Ground-state bootstrap of a star of quartic oscillators

On the whole of ℝ⁴, with ħ = 1, H = ½(p_x² + p_y² + p_z² + p_w²) + V and
  V = (x⁴ + y⁴ + z⁴ + w⁴) + [(x² − w²)² + (x² − y²)² + (x² − z²)²].
Bound the ground energy E₀ on both sides.

Bounds, including derived ones, are rounded outwards (lower ones down, upper ones up). Widths, growth factors and percentages come from the printed numbers, and keep two significant digits.

Expanded, V = 4x⁴ − 2x²y² − 2x²z² − 2x²w² + 2y⁴ + 2z⁴ + 2w⁴. The ground state is invariant under w → −w, z → −z, y → −y, x → −x, (z, w) → (w, z) and (y, z) → (z, y). The partial derivatives of V are
  V_x = 16x³ − 4xy² − 4xz² − 4xw²
  V_y = −4x²y + 8y³
  V_z = −4x²z + 8z³
  V_w = −4x²w + 8w³
Stationarity, ⟨[H, O]⟩ = 0, gives
  O = xp_x: ⟨p_x²⟩ = 16⟨x⁴⟩ − 4⟨x²y²⟩ − 4⟨x²z²⟩ − 4⟨x²w²⟩
  O = yp_y: ⟨p_y²⟩ = −4⟨x²y²⟩ + 8⟨y⁴⟩
So E₀ = ⟨ε⟩, with ε = 12x⁴ − 6x²y² − 6x²z² − 6x²w² + 6y⁴ + 6z⁴ + 6w⁴.

Every state has ⟨O†O⟩ ≥ 0, and the ground state also has ⟨O†[H, O]⟩ ≥ 0, as O cannot lower its energy. For O = ∂_x + W, with a polynomial W, these are ⟨P⟩ ≥ 0 and ⟨N⟩ ≥ 0, where
  P = xV_x + W² − W_x, N = ½V_xx − 2WV_x + 0.5|∇W|², and likewise in the other variables.

From below:
  O = ∂_x + 1.3x: P₁ = 16x⁴ − 4x²y² − 4x²z² − 4x²w² + 1.69x² − 1.3
  O = ∂_y + 1.3y: P₂ = −4x²y² + 8y⁴ + 1.69y² − 1.3
  O = ∂_z + 1.3z: P₃ = −4x²z² + 8z⁴ + 1.69z² − 1.3
  O = ∂_w + 1.3w: P₄ = −4x²w² + 8w⁴ + 1.69w² − 1.3
  ε − 0.5P₁ − 0.5P₂ − 0.5P₃ − 0.5P₄ = 4x⁴ − 2x²y² − 2x²z² − 2x²w² + 2y⁴ + 2z⁴ + 2w⁴ − 0.845x² − 0.845y² − 0.845z² − 0.845w² + 2.6
This equals 1.83 + vᵀGv, where the positive pivots of G's Gaussian elimination show that it is a sum of squares:
  v = (w², z², y², x², 1), G = [2, 0, 0, −1, −0.4225; 0, 2, 0, −1, −0.4225; 0, 0, 2, −1, −0.4225; −1, −1, −1, 4, −0.4225; −0.4225, −0.4225, −0.4225, −0.4225, 0.77], pivots ≈ 2.0, 2.0, 2.0, 2.5, 0.056
Hence E₀ ≥ 1.83.

From above:
  O = ∂_x + 5.2x: N₅ = −166.4x⁴ + 41.6x²y² + 41.6x²z² + 41.6x²w² + 24x² − 2y² − 2z² − 2w² + 13.52
  O = ∂_y + 3.7y: N₆ = 29.6x²y² − 59.2y⁴ − 2x² + 12y² + 6.845
  O = ∂_z + 3.7z: N₇ = 29.6x²z² − 59.2z⁴ − 2x² + 12z² + 6.845
  O = ∂_w + 3.7w: N₈ = 29.6x²w² − 59.2w⁴ − 2x² + 12w² + 6.845
  −ε − 0.096N₅ − 0.14N₆ − 0.14N₇ − 0.14N₈ = 3.9744x⁴ − 2.1376x²y² − 2.1376x²z² − 2.1376x²w² + 2.288y⁴ + 2.288z⁴ + 2.288w⁴ − 1.464x² − 1.488y² − 1.488z² − 1.488w² − 4.17282
This equals −6.3 + vᵀGv:
  v = (w², z², y², x², 1), G = [2.288, 0, 0, −1.0688, −0.744; 0, 2.288, 0, −1.0688, −0.744; 0, 0, 2.288, −1.0688, −0.744; −1.0688, −1.0688, −1.0688, 3.9744, −0.732; −0.744, −0.744, −0.744, −0.732, 2.12718], pivots ≈ 2.3, 2.3, 2.3, 2.5, 0.13
Hence E₀ ≤ 6.3.

Give weight 1 to x, y, z and w and weight 2 to each momentum. Both conditions, for all O up to a total weight, and stationarity, for products of two such O, form a semidefinite program in the moments. Its least and greatest ⟨H⟩ bound E₀, and its duals are checked exactly. The width between the bounds is relative to the zero-point energy, E₀ − min V ≈ 3.30.

constraints | free moments | lower | upper | width | seconds
⟨V⟩ with position moments only | 6 | 0 | none | — | 0.07
weight 2, without ⟨O†[H, O]⟩ ≥ 0 | 6 | 1.88 | none | — | 0.2
weight 2 (19 operators) | 6 | 1.88 | 6.17 | 1.3 | 0.1
weight 3 (55 operators) | 15 | 3.280 | 3.52 | 0.073 | 0.6
weight 4 (140 operators) | 31 | 3.30097 | 3.3074 | 0.0019 | 2
weight 5 (316 operators) | 61 | 3.3012697 | 3.301306 | 1.1×10⁻⁵ | 5
weight 6 (660 operators) | 112 | 3.30127473 | 3.30127503 | 9.1×10⁻⁸ | 26

Trial states give E₀ ≤ 3.3099 (Hartree product) and E₀ ≤ 3.3012787 (15 oscillator states a variable). The bootstrap's upper bound passes the first at weight 4.

With constraints left out at weight 4, each bound's distance from the opposite end of the best interval, [3.30127473, 3.30127503], grows by the factor in brackets:

restriction | lower | upper
momenta appear in no product | 3.263 (×130) | 6.17 (×470)
⟨O†O⟩ only without momenta | 2.18 (×3700) | 3.88 (×94)
⟨O†[H, O]⟩ ≥ 0 only to weight 3, stationarity kept | 3.280 (×70) | 3.52 (×36)
⟨O†O⟩ only to weight 3 | 3.282 (×63) | 3.392 (×15)
no O of weight 4 acts on y, z or w | 3.286 (×50) | 3.47 (×28)

The same constraints bound other means. The further columns are uncertified.

mean of | certified at weight 4 | a loose optimum at weight 2, without ⟨O†[H, O]⟩ ≥ 0 | Hartree product state
x² | [0.2114, 0.2139] | 0.3969 | 0.21
y² | [0.2437, 0.2452] | 0.40 | 0.24
x²y² | [0.0544, 0.0556] | 0.16 | 0.051
z²w² | [0.0595, 0.0607] | 0.16 | 0.059
x⁴ | [0.1180, 0.1191] | 0.1575 | 0.12
p_x² | [1.2347, 1.2407] | 0.63 | 1.24

The loose optimum has ⟨x⁴⟩/⟨x²⟩² = 1.00, as if |x| took a single value, while the true ratio is in [2.579, 2.666]. O = y + 0.06x²y − 0.12y³ has zero mean, ⟨O[H, O]⟩ ≤ 0.4348 and ⟨O²⟩ ≥ 0.2138, so E₁ − E₀ ≤ 2.034 (diagonalization gives 2.018). A Gaussian with variances 0.19, 0.23, 0.23 and 0.23 gives E₀ ≤ 3.412, above the best upper bound by 3.4% of the zero-point energy.